Classical spins with Dzyaloshinskii–Moriya and off-diagonal terms on the diamond lattice, with J₁, D₁, J₂ and Γ₂

The infinite diamond lattice has sites (0,0,0), (1,1,1), repeated with periods (2,2,0), (2,0,2) and (0,2,2), with metric R² = x² + y² + z². Each site has a classical unit vector S in three dimensions, and each pair of class 1 has the energy J₁ S·S′ + D₁ n·(S×S′) and each pair of class 2 has the energy J₂ S·S′ − Γ₂ n_αn_β(S_αS′_β + S_βS′_α). For the separation (x, y, z) from S to S′, n is the shortest integer vector along it, and α, β are the axes on which n is not zero.

class | R² | example | pairs per site
1 | 3 | (0,0,0) to (1,1,1) | 2
2 | 8 | (0,0,0) to (2,2,0) | 6

Bound the ground-state energy per site, E₀, for (J₁, D₁, J₂, Γ₂) = (5, −5, −1, 2), (−2, 1, −1, 1), (1, −2, 2, −2) and (−6, 5, 2, −3).

Decimal bounds are rounded outwards (lower ones down, upper ones up). Gaps come from the printed bounds.

The Luttinger–Tisza method relaxes |S| = 1 on every site to ⟨|S|²⟩ = 1 on average. The energy is then a quadratic form in Fourier modes, so E₀ ≥ min λ(k), where λ is the lowest eigenvalue of Λ = ½ Σ M e^(ik·r), summed over the separations r from one sublattice to another, with M the matrix of a bond S·MS′. Here k·r = ux + vy + wz, and the sublattices are those of (0,0,0) and (1,1,1). The nonzero upper entries are
Λ(1x,1x) = Λ(1y,1y) = Λ(1z,1z) = Λ(2x,2x) = Λ(2y,2y) = Λ(2z,2z) = 2J₂(cos 2u cos 2v + cos 2u cos 2w + cos 2v cos 2w)
Λ(1x,1y) = Λ(2x,2y) = 2Γ₂ sin 2u sin 2v
Λ(1x,1z) = Λ(2x,2z) = 2Γ₂ sin 2u sin 2w
Λ(1x,2x) = Λ(1y,2y) = Λ(1z,2z) = 2J₁(cos u cos v cos w − i sin u sin v sin w)
Λ(1x,2y) = 2D₁(i cos u cos v sin w − sin u sin v cos w)
Λ(1x,2z) = −2D₁(i cos u sin v cos w − sin u cos v sin w)
Λ(1y,1z) = Λ(2y,2z) = 2Γ₂ sin 2v sin 2w
Λ(1y,2x) = −2D₁(i cos u cos v sin w − sin u sin v cos w)
Λ(1y,2z) = −2D₁(cos u sin v sin w − i sin u cos v cos w)
Λ(1z,2x) = 2D₁(i cos u sin v cos w − sin u cos v sin w)
Λ(1z,2y) = 2D₁(cos u sin v sin w − i sin u cos v cos w)

Symmetric points of the zone, with some exact eigenvalues, are:
k₁ = (0°, 0°, 0°): 6J₂ − 2J₁ (×3), 2J₁ + 6J₂ (×3)
k₂ = (90°, 0°, 0°): −2D₁ − 2J₂ (×2), −2J₂ (×2), 2D₁ − 2J₂ (×2)
k₃ = (90°, 45°, 0°): −2D₁ − 2J₂ (×2), −2J₂ (×2), 2D₁ − 2J₂ (×2)
k₄ = (45°, 45°, 45°): 4Γ₂ − J₁, J₁ + 4Γ₂, and four more

For (5, −5, −1, 2), the largest singular value of M is 10 in class 1 and 3 in class 2, so term by term E₀ ≥ −2·10 − 6·3 = −38.
In floating point, λ = −16, −8, −8, −14 at the symmetric points. The least found is −18.8135, at k = (18.2°, 18.2°, 18.2°). A grid of N steps along each reciprocal period misses at most B(2π/N)²/8, where B sums bounds on Λ's second derivatives in those phases. With B = 303/8, the grids N = 8, 64, 8192 (refined only where needed, in interval arithmetic) have the least λ = −18.6603, −18.81336, −18.81347, and so prove E₀ ≥ −21.6, −18.859, −18.8135, in 4 s.
Coplanar spins, optimized in the 8-site cell with periods (2,0,2), (0,2,2), (4,6,−6) (directions not listed), have energies per site, coupling by coupling, of (−7.74519, −5.91506, −3, −2) and E ≤ −18.6602. Coplanar spins at azimuth k·r + φ on the site at r (one φ for each sublattice), with k = (−18.2°, −18.2°, 18.2°), φ = (0°, 174.5°), all at polar angle 90° (as whenever none is given), turning right-handedly about (1,1,−1) and averaged over a common phase, have energies (−8.5043, −5.0134, −3.8871, −1.4086) and E ≤ −18.8134. So −18.8135 ≤ E₀ ≤ −18.8134. Relative to the size of the upper bound, the gaps were 102% (terms) and 0.00053% (Luttinger–Tisza, all from the grid and rounding).

For (−2, 1, −1, 1), the largest singular value of M is √7 in class 1 and 2 in class 2, so term by term E₀ ≥ −2·√7 − 6·2 ≥ −17.30.
Here λ = −10, 0, 0, −4.6458 at the symmetric points. The least found is −10.1354, at k = (4.5°, 4.5°, 4.5°). With B = 39/2, the grids N = 8, 64, 8192 have the least λ = −10, −10.1349, −10.1354, and so prove E₀ ≥ −11.6, −10.159, −10.1355, in 3 s.
Parallel spins along (1,0,0) have energies (−4, 0, −6, 0) and E = −10. Coplanar spins with k = (−4.5°, 4.5°, 4.5°), φ = (0°, 0.3°), turning right-handedly about (1,−1,−1) and averaged over a common phase, have energies (−3.96306, −0.27022, −5.85317, −0.04894) and E ≤ −10.1353. So −10.1355 ≤ E₀ ≤ −10.1353. The gaps were 71% (terms) and 0.0020% (Luttinger–Tisza, all from the grid and rounding).

For (1, −2, 2, −2), the largest singular value of M is √13 in class 1 and 4 in class 2, so term by term E₀ ≥ −2·√13 − 6·4 ≥ −31.22.
Here λ = 10, −8, −8, −9 at the symmetric points. The least found is −9, at k₄. With B = 285/8, the grids N = 8, 64, 8192 each have the least λ = −9, and so prove E₀ ≥ −11.8, −9.043, −9.0001, in 3 s.
Collinear spins with periods (2,0,2), (0,2,2), (2,2,−4), pointing along [−1,−1,1] at (0,0,0), (5,1,1); [1,1,−1] at (1,1,1), (4,0,0), have energies (−1, 0, 0, −8) and E = −9. So −9.0001 ≤ E₀ ≤ −9. The gaps were 247% (terms) and 0.0011% (Luttinger–Tisza, all from the grid and rounding).

For (−6, 5, 2, −3), the largest singular value of M is √111 in class 1 and 5 in class 2, so term by term E₀ ≥ −2·√111 − 6·5 ≥ −51.08.
Here λ = 0, −14, −14, −18 at the symmetric points. The least found is −18, at k₄. With B = 54, the grids N = 8, 64, 8192 each have the least λ = −18, and so prove E₀ ≥ −22.2, −18.066, −18.0001, in 2 s.
Collinear spins with periods (2,0,2), (0,2,2), (2,2,−4), pointing along [−1,−1,1] at (0,0,0), (1,1,1); [1,1,−1] at (4,0,0), (5,1,1), have energies (−6, 0, 0, −12) and E = −18. So −18.0001 ≤ E₀ ≤ −18. The gaps were 184% (terms) and 0.00056% (Luttinger–Tisza, all from the grid and rounding).